Checking a proposed bound for a compass model in a field on a graph of six sites and seven bonds

Each site has a spin ½ with Pauli matrices X, Y, Z, and a string is a product of these. A bound on the lowest eigenvalue E₀ is claimed by adding the numbered lines. Is the proof sound, and is the claim true?
  (a) H = −Z₁Z₂ − Y₁Y₃ − X₁X₄ − X₂X₅ − Z₃Z₅ − Z₄Z₅ − Y₅Y₆ − 2Y₁ − 2Y₂ − 2Y₃ − 2Y₄ − 2Y₅ − 2Y₆
    (1) −2Y₁ − Z₁Z₂ − 2Y₂ ≥ −3, as these anticommute
    (2) −2Y₃ ≥ −2
    (3) −Y₁Y₃ ≥ −1
    (4) −X₁X₄ − 2Y₄ − Z₄Z₅ ≥ −√6, as these anticommute
    (5) −X₂X₅ − Z₃Z₅ − 2Y₅ ≥ −√6, as these anticommute
    (6) −2Y₆ ≥ −2
    (7) −Y₅Y₆ ≥ −1
    Claim: E₀ ≥ −9 − 2√6
  (b) H = −4X₁X₂ − 4Y₁Y₃ − 4Z₁Z₄ − 3Z₂Z₅ − 3X₃X₅ − 3Y₄Y₅ − X₅X₆ − Y₁ − Y₂ − Y₃ − Y₄ − Y₅ − Y₆
    (1) −Y₁ ≥ −1
    (2) −4X₁X₂ − 4Y₁Y₃ − 4Z₁Z₄ ≥ −4, as when one string is ±1 the rest have mean 0
    (3) −Y₂ ≥ −1
    (4) −Y₃ ≥ −1
    (5) −Y₄ ≥ −1
    (6) −3X₃X₅ − 3Z₂Z₅ − 3Y₄Y₅ ≥ −3√3, as these anticommute
    (7) −Y₅ ≥ −1
    (8) −X₅X₆ − Y₆ ≥ −1, as when one string is ±1 the rest have mean 0
    Claim: E₀ ≥ −10 − 3√3
  (c) H = −4X₁X₂ − 4Y₁Y₃ − 4Z₁Z₄ − 4Y₂Y₅ − 4Z₃Z₅ − 4X₄X₅ − 4X₅X₆ − Z₁ − Z₂ − Z₃ − Z₄ − Z₅ − Z₆
    (1) −Z₁ ≥ −1
    (2) −4X₁X₂ − 4Y₁Y₃ − 4Z₁Z₄ ≥ −4√3, as these anticommute
    (3) −Z₂ ≥ −1
    (4) −Z₃ ≥ −1
    (5) −Z₄ ≥ −1
    (6) −Z₅ ≥ −1
    (7) −4X₄X₅ − 4Z₃Z₅ − 4Y₂Y₅ − 4X₅X₆ ≥ −8, as these anticommute
    (8) −Z₆ ≥ −1
    Claim: E₀ ≥ −14 − 4√3

Proved bounds are rounded outwards (lower ones down, upper ones up). Percentages come from the rounded numbers as printed.

(a) Line by line:
(1) Y₁ and Y₂ commute, and leave the cross term 2(−2Y₁)(−2Y₂) = 8Y₁Y₂. The square is 9 + 8Y₁Y₂, so the minimum is −√17, not −3.
(2) (−2Y₃)² = 4, so the minimum is −2.
(3) (−Y₁Y₃)² = 1, so the minimum is −1.
(4) (−X₁X₄ − 2Y₄ − Z₄Z₅)² = 6, so the minimum is −√6.
(5) (−X₂X₅ − Z₃Z₅ − 2Y₅)² = 6, so the minimum is −√6.
(6) (−2Y₆)² = 4, so the minimum is −2.
(7) (−Y₅Y₆)² = 1, so the minimum is −1.
The left sides add up to H. With line (1) corrected, the argument proves only E₀ ≥ −√17 − 2 − 1 − √6 − √6 − 2 − 1 = −6 − 2√6 − √17 ≥ −15.0221, against the claimed −9 − 2√6 ≈ −13.8990.

For an upper bound, take these blocks side by side (unnormalized, with Z = 1 on ↑):
  −4i|↑↑⟩ + 5|↑↓⟩ + 5|↓↑⟩ + 4i|↓↓⟩ on sites 1 and 4, with ⟨Y₁⟩ = ⟨Y₄⟩ = 40/41, ⟨Z₁⟩ = ⟨Z₄⟩ = 0, ⟨X₁X₄⟩ = 9/41
  −5i|↑↑↑⟩ + 5|↑↑↓⟩ + 4|↑↓↑⟩ + 6i|↑↓↓⟩ + 6|↓↑↑⟩ + 4i|↓↑↓⟩ + 5i|↓↓↑⟩ − 5|↓↓↓⟩ on sites 2, 3 and 5, with ⟨Y₂⟩ = ⟨Y₃⟩ = 50/51, ⟨Z₂⟩ = ⟨Z₅⟩ = 0, ⟨Y₅⟩ = 49/51, ⟨X₂X₅⟩ = ⟨Z₃Z₅⟩ = 10/51
  |↑⟩ + i|↓⟩ on site 6, with ⟨Y₆⟩ = 1
A term's mean is the product of its parts' means in the blocks. This gives ⟨H⟩ = −(40/41)·(50/51) − 9/41 − 10/51 − 10/51 − 49/51 − 2·(40/41) − 2·(50/51) − 2·(50/51) − 2·(40/41) − 2·(49/51) − 2 = −728/51 ≤ −14.2745. That is below the claimed bound, so the claim is false.

Hence −15.0221 ≤ E₀ ≤ −14.2745, a gap of 5.2% of the trial energy's depth below the spectrum's mean (at 0). Numerically (uncertified) E₀ ≈ −14.4759, so the lower bound has 73% of the slack.

(b) Line by line:
(1) (−Y₁)² = 1, so the minimum is −1.
(2) (−4X₁X₂ − 4Y₁Y₃ − 4Z₁Z₄)² = 48, so the minimum is −4√3, not −4. It is reached where no one string is ±1.
(3) (−Y₂)² = 1, so the minimum is −1.
(4) (−Y₃)² = 1, so the minimum is −1.
(5) (−Y₄)² = 1, so the minimum is −1.
(6) (−3X₃X₅ − 3Z₂Z₅ − 3Y₄Y₅)² = 27, so the minimum is −3√3.
(7) (−Y₅)² = 1, so the minimum is −1.
(8) (−X₅X₆ − Y₆)² = 2, so the minimum is −√2, not −1. It is reached where no one string is ±1.
The left sides add up to H. With lines (2) and (8) corrected, the argument proves only E₀ ≥ −1 − 4√3 − 1 − 1 − 1 − 3√3 − 1 − √2 = −5 − √2 − 7√3 ≥ −18.5386, against the claimed −10 − 3√3 ≈ −15.1962.

For an upper bound, start from the state with Y₁ = Y₂ = Y₃ = Y₄ = Y₅ = Y₆ = 1. With c = cos θ and s = sin θ, U = exp(iθG/2) has U†PU = cP + i·sPG if P anticommutes with G. Apply U in turn for
  G = X₁Z₂, c₁ = 4/5, s₁ = 3/5
  G = Z₁X₄Y₅, c₂ = 12/13, s₂ = −5/13
  G = Z₂X₅, c₃ = 12/13, s₃ = −5/13
  G = Z₃X₅, c₄ = 24/25, s₄ = 7/25
Only products of the fixed strings have nonzero means in the starting state, so ⟨X₁X₂⟩ = s₁c₂c₃ = 432/845, ⟨Y₁Y₃⟩ = c₁c₂c₄ = 1152/1625, ⟨Z₁Z₄⟩ = −s₂ = 5/13, ⟨Z₂Z₅⟩ = −s₃c₄ = 24/65, ⟨X₃X₅⟩ = s₄ = 7/25, ⟨Y₄Y₅⟩ = c₂c₃c₄ = 3456/4225, ⟨X₅X₆⟩ = 0, ⟨Y₁⟩ = c₁c₂ = 48/65, ⟨Y₂⟩ = c₁c₃ = 48/65, ⟨Y₃⟩ = c₄ = 24/25, ⟨Y₄⟩ = c₂ = 12/13, ⟨Y₅⟩ = c₃c₄ = 288/325, ⟨Y₆⟩ = 1. This gives ⟨H⟩ = −4·(432/845) − 4·(1152/1625) − 4·(5/13) − 3·(24/65) − 3·(7/25) − 3·(3456/4225) − 48/65 − 48/65 − 24/25 − 12/13 − 288/325 − 1 ≤ −16.0669. That is below the claimed bound, so the claim is false.

Hence −18.5386 ≤ E₀ ≤ −16.0669, a gap of 15% of the trial energy's depth below the spectrum's mean (at 0). Numerically E₀ ≈ −16.4405, so the lower bound has 85% of the slack.

(c) Line by line:
(1) (−Z₁)² = 1, so the minimum is −1.
(2) (−4X₁X₂ − 4Y₁Y₃ − 4Z₁Z₄)² = 48, so the minimum is −4√3.
(3) (−Z₂)² = 1, so the minimum is −1.
(4) (−Z₃)² = 1, so the minimum is −1.
(5) (−Z₄)² = 1, so the minimum is −1.
(6) (−Z₅)² = 1, so the minimum is −1.
(7) X₄X₅ and X₅X₆ commute, and leave the cross term 2(−4X₄X₅)(−4X₅X₆) = 32X₄X₆. The square is 64 + 32X₄X₆, so the minimum is −4√6, not −8.
(8) (−Z₆)² = 1, so the minimum is −1.
The left sides add up to H. With line (7) corrected, the argument proves only E₀ ≥ −1 − 4√3 − 1 − 1 − 1 − 1 − 4√6 − 1 = −6 − 4√3 − 4√6 ≥ −22.7262, against the claimed −14 − 4√3 ≈ −20.9282.

For an upper bound, take these blocks side by side:
  4|↑↑↑⟩ − |↓↑↓⟩ + |↓↓↑⟩ on sites 1, 2 and 3, with ⟨Z₁⟩ = 7/9, ⟨Y₂⟩ = 0, ⟨Z₂⟩ = ⟨Z₃⟩ = 8/9, ⟨X₁X₂⟩ = ⟨Y₁Y₃⟩ = 4/9
  5|↑↑↑⟩ + 2|↑↓↓⟩ + |↓↑↓⟩ + |↓↓↑⟩ on sites 4, 5 and 6, with ⟨Z₄⟩ = 27/31, ⟨Y₅⟩ = 0, ⟨Z₅⟩ = ⟨Z₆⟩ = 21/31, ⟨X₄X₅⟩ = 14/31, ⟨X₅X₆⟩ = 22/31
This gives ⟨H⟩ = −4·(4/9) − 4·(4/9) − 4·(7/9)·(27/31) − 4·(8/9)·(21/31) − 4·(14/31) − 4·(22/31) − 7/9 − 8/9 − 8/9 − 27/31 − 21/31 − 21/31 = −5050/279 ≤ −18.1003. That does not contradict the claim.

On any set of mutually anticommuting strings P, Σ⟨P⟩² ≤ 1, because the operator Σ⟨P⟩P has the mean Σ⟨P⟩² and squares to that same number. These inequalities can be added with weights. The weighted sets
  1 × {X₁X₂, Y₁Y₃, Z₁}
  1 × {Y₁Y₃, Z₃}
  4 × {X₁X₂, Y₁Y₃, Z₁Z₄}
  1 × {X₄X₅, Z₄}
  1 × {X₁X₂, Y₂Y₅, Z₂}
  1 × {Y₂Y₅, X₄X₅, Z₅}
  2 × {Y₂Y₅, Z₃Z₅, X₄X₅}
  3 × {Y₂Y₅, Z₃Z₅, X₅X₆}
  1 × {X₅X₆, Z₆}
add up to 6⟨X₁X₂⟩² + 6⟨Y₁Y₃⟩² + 4⟨Z₁Z₄⟩² + 7⟨Y₂Y₅⟩² + 5⟨Z₃Z₅⟩² + 4⟨X₄X₅⟩² + 4⟨X₅X₆⟩² + ⟨Z₁⟩² + ⟨Z₂⟩² + ⟨Z₃⟩² + ⟨Z₄⟩² + ⟨Z₅⟩² + ⟨Z₆⟩² ≤ 15. By Cauchy–Schwarz, with each squared coupling divided by its coefficient in that sum,
  ⟨H⟩² ≤ 15·(16/6 + 16/6 + 16/4 + 16/7 + 16/5 + 16/4 + 16/4 + 1 + 1 + 1 + 1 + 1 + 1) = 3026/7,
so E₀ ≥ −20.7915. The claim is true, though its proof was not sound.

Hence −20.7915 ≤ E₀ ≤ −18.1003, a gap of 15% of the trial energy's depth below the spectrum's mean (at 0). Numerically E₀ ≈ −19.3060, so the lower bound has 55% of the slack.